Moment hierarchy for the spin-1 Heisenberg model on a bond-depleted checkerboard lattice, J = (−1, 1)

Spins 1 sit on an infinite checkerboard lattice with 1/3 of its bonds removed. Its 2D cell has two sites (A1, A2), and A1(0,1) is A1 shifted by (0,1) cells. Each cell's four bonds form two symmetry classes:
class 1, J₁ = −1: A1–A1(0,1), A2–A2(1,0) (making chains)
class 2, J₂ = 1: A1–A2, A1–A2(−1,1) (making chains)
H = Σ J Sᵢ·Sⱼ counts each bond once, with ħ = 1. Bound the ground-state energy per site, e.

Bounds and proved ranges are rounded outwards (lower ends down, upper ends up), and a tiny safety margin can shift even round values. Gaps and percentages come from the printed numbers.

Let c₁, c₂ be the means of ⟨S·S⟩ over each class. Then e = −c₁ + c₂. Adding angular momenta shows −c₁ ≥ −1 on a bond and 2c₂ ≥ −3 on a two-arm star (A1, A2, A2(−1,1)). Multiplying by 1 and 0.5 and summing gives e ≥ −2.5000.

Any state bounds e from above. These repeat a unit along the given cell vectors, perhaps with commuting or disjoint gates on top, so that interval arithmetic can evaluate them on the infinite lattice.
optimized unit | repeated by | e ≤
two unentangled spins | (1,0) (0,1) | −2 + 10⁻⁶
two spins with 4 commuting gates exp(−iθSᶻSᶻ), one a bond, in local axes | (1,0) (0,1) | −2.1380
one 10-site cluster | (2,−1) (1,2) | −2.1299
one 10-site cluster joined by two 3-site gates | (2,−3) (1,1) | −2.1535

The matrix ⟨P†Q⟩ over any list of operators is positive semidefinite in every state. A ground state averaged over symmetries keeps its energy, so entries can be equated under translations and 4 point operations, and many vanish or coincide by spin symmetries and time reversal. Optimizing over the remaining entries, or moments, is a semidefinite program, whose dual certificate is verified in interval arithmetic. The list is centred on A1, with 1 included, and reach is the sum of an operator's sites' distances from the centre, in bonds. For example, with A1, A1(0,1), A2 as sites 0 to 2, the matrix's real part, summed over components, includes
P \ Q | S₀ | S₁ | S₂ | iS₀×S₁ | iS₀×S₂
S₀ | 2 | c₁ | c₂ | −c₁ | −c₂
S₁ | c₁ | 2 | ⟨S₁·S₂⟩ | c₁ | 0
S₂ | c₂ | ⟨S₁·S₂⟩ | 2 | 0 | c₂
iS₀×S₁ | −c₁ | c₁ | 0 | 4 − c₁ − ⟨(S₀·S₁)²⟩ | 2⟨S₁·S₂⟩ − Re⟨(S₀·S₁)(S₀·S₂)⟩
iS₀×S₂ | −c₂ | 0 | c₂ | 2⟨S₁·S₂⟩ − Re⟨(S₀·S₁)(S₀·S₂)⟩ | 4 − c₂ − ⟨(S₀·S₂)²⟩

rung | operators added (how many) | moments | e ≥ | relative gap to −2.1535 | uncertified c₁, c₂ | seconds
1 | Sᵢ to reach 1 (5) | 6 | −4.0001 | 86% | 2.00, −2.00 | <0.1
2 | Sᵢ to reach 4 (59) | 93 | −4.0001 | 86% | 2.00, −2.00 | <0.1
3 | Sᵢ·Sⱼ on bonds to reach 5 (44) | 210 | −4.0001 | 86% | 2.00, −2.00 | <0.1
4 | Sᵢ×Sⱼ on bonds to reach 5 (44) | 429 | −2.2605 | 5.0% | 0.94, −1.32 | 0.3
5 | rank-2 SᵢSⱼ on bonds to reach 5 (44) | 429 | −2.2605 | 5.0% | 0.94, −1.32 | 0.3
6 | products of spins two steps apart to reach 2 (48) | 985 | −2.2083 | 2.5% | 0.93, −1.28 | 1
7 | three-spin products to reach 2 (24) | 1299 | −2.2020 | 2.3% | 0.93, −1.28 | 2
8 | Sᵢ to reach 7 (185); Sᵢ·Sⱼ on bonds to reach 7 (88); Sᵢ×Sⱼ on bonds to reach 7 (88); rank-2 SᵢSⱼ on bonds to reach 7 (88); three-spin products to reach 4 (80) | 4229 | −2.1908 | 1.7% | 0.92, −1.27 | 33
Rank 2 is the symmetric traceless part of the tensor product, and pairs two steps apart get all three products. Three-spin products live on connected triples, as Sᵢ(Sⱼ·Sₖ) and Sᵢ·(Sⱼ×Sₖ). The levels of a bond require −c₁ ≥ −1, but rungs 1, 2 and 3 have −2.00, −2.00 and −2.00. Rung 4 has −0.94. Here and below, a list inherits the bound of any list that it contains, where that is higher than its own solve gave.

Starting from rung 7's −2.2020, each group of operators is either dropped or extended by one shell, and the extensions' gains were used to choose rung 8:
operators | e ≥ if dropped | next reach (how many) | moments | e ≥ if extended
Sᵢ | −2.2571 | 5 (93) | 1658 | −2.1988
Sᵢ·Sⱼ on bonds | −2.2108 | 7 (88) | 1556 | −2.2019
Sᵢ×Sⱼ on bonds | −2.2654 | 7 (88) | 1813 | −2.1987
rank-2 SᵢSⱼ on bonds | −2.2020 | 7 (88) | 2070 | −2.2020
products of spins two steps apart | −2.2218 | 4 (186) | 2547 | −2.1977
three-spin products | −2.2083 | 3 (72) | 1818 | −2.1986
Dropping Sᵢ×Sⱼ on bonds costs most, 0.0634 or 131% of that rung's gap. Of the extensions that were run, that of products of spins two steps apart gains most, 0.0043 or 8.9% of that rung's gap.

Rung 8 raises the −2.5000 worked out above to −2.1908, with a separate certificate that isn't printed. So −2.1908 ≤ e ≤ −2.1535, which is 0.1535 to 0.1908 below the unentangled state's −2. Quantum Monte Carlo on 968 sites at temperature 1/20 gives an uncertified −2.1727 ± 0.0003, 49% of the way from the lower bound to the upper. Minimizing and maximizing a mean under rung 7 and e ≤ −2.1535 bounds it too.
symmetry-averaged mean | rung 8, uncertified | best trial state | proved range
c₁ | 0.923 | 0.917 | 0.800 to 0.988
c₂ | −1.268 | −1.237 | −1.353 to −1.165
S·S on A1–A2(−1,0) (2 steps) | −0.994 | not run | −1.156 to −0.796
S·S on A1–A1(1,−1) (2 steps) | 0.945 | not run | 0.793 to 0.998
S·S on A1–A1(1,0) (3 steps) | 0.926 | not run | ≥ 0.742
S·S on A1–A2(−2,0) (3 steps) | −0.909 | not run | −1.103 to −0.605
S·S on A1–A1(1,1) (4 steps) | 0.902 | not run | not run

At other values of J₂, rung 7 and a state with commuting gates, its repeating unit and angles chosen afresh for each row, give these bounds, beside the rung's uncertified means:
J₂ | e ≥ | e ≤ | relative gap | c₁ | c₂ | S·S on A1–A2(−1,0)
0.25 | −1.2791 | −1.2631 | 1.3% | 0.99 | −1.16 | −1.07
0.5 | −1.5773 | −1.5448 | 2.1% | 0.97 | −1.22 | −1.05
0.75 | −1.8860 | −1.8378 | 2.6% | 0.95 | −1.25 | −1.03
1.25 | −2.5236 | −2.4430 | 3.3% | 0.90 | −1.30 | −0.97
1.5 | −2.8495 | −2.7511 | 3.6% | 0.88 | −1.31 | −0.95
2 | −3.5111 | −3.3739 | 4.1% | 0.84 | −1.33 | −0.90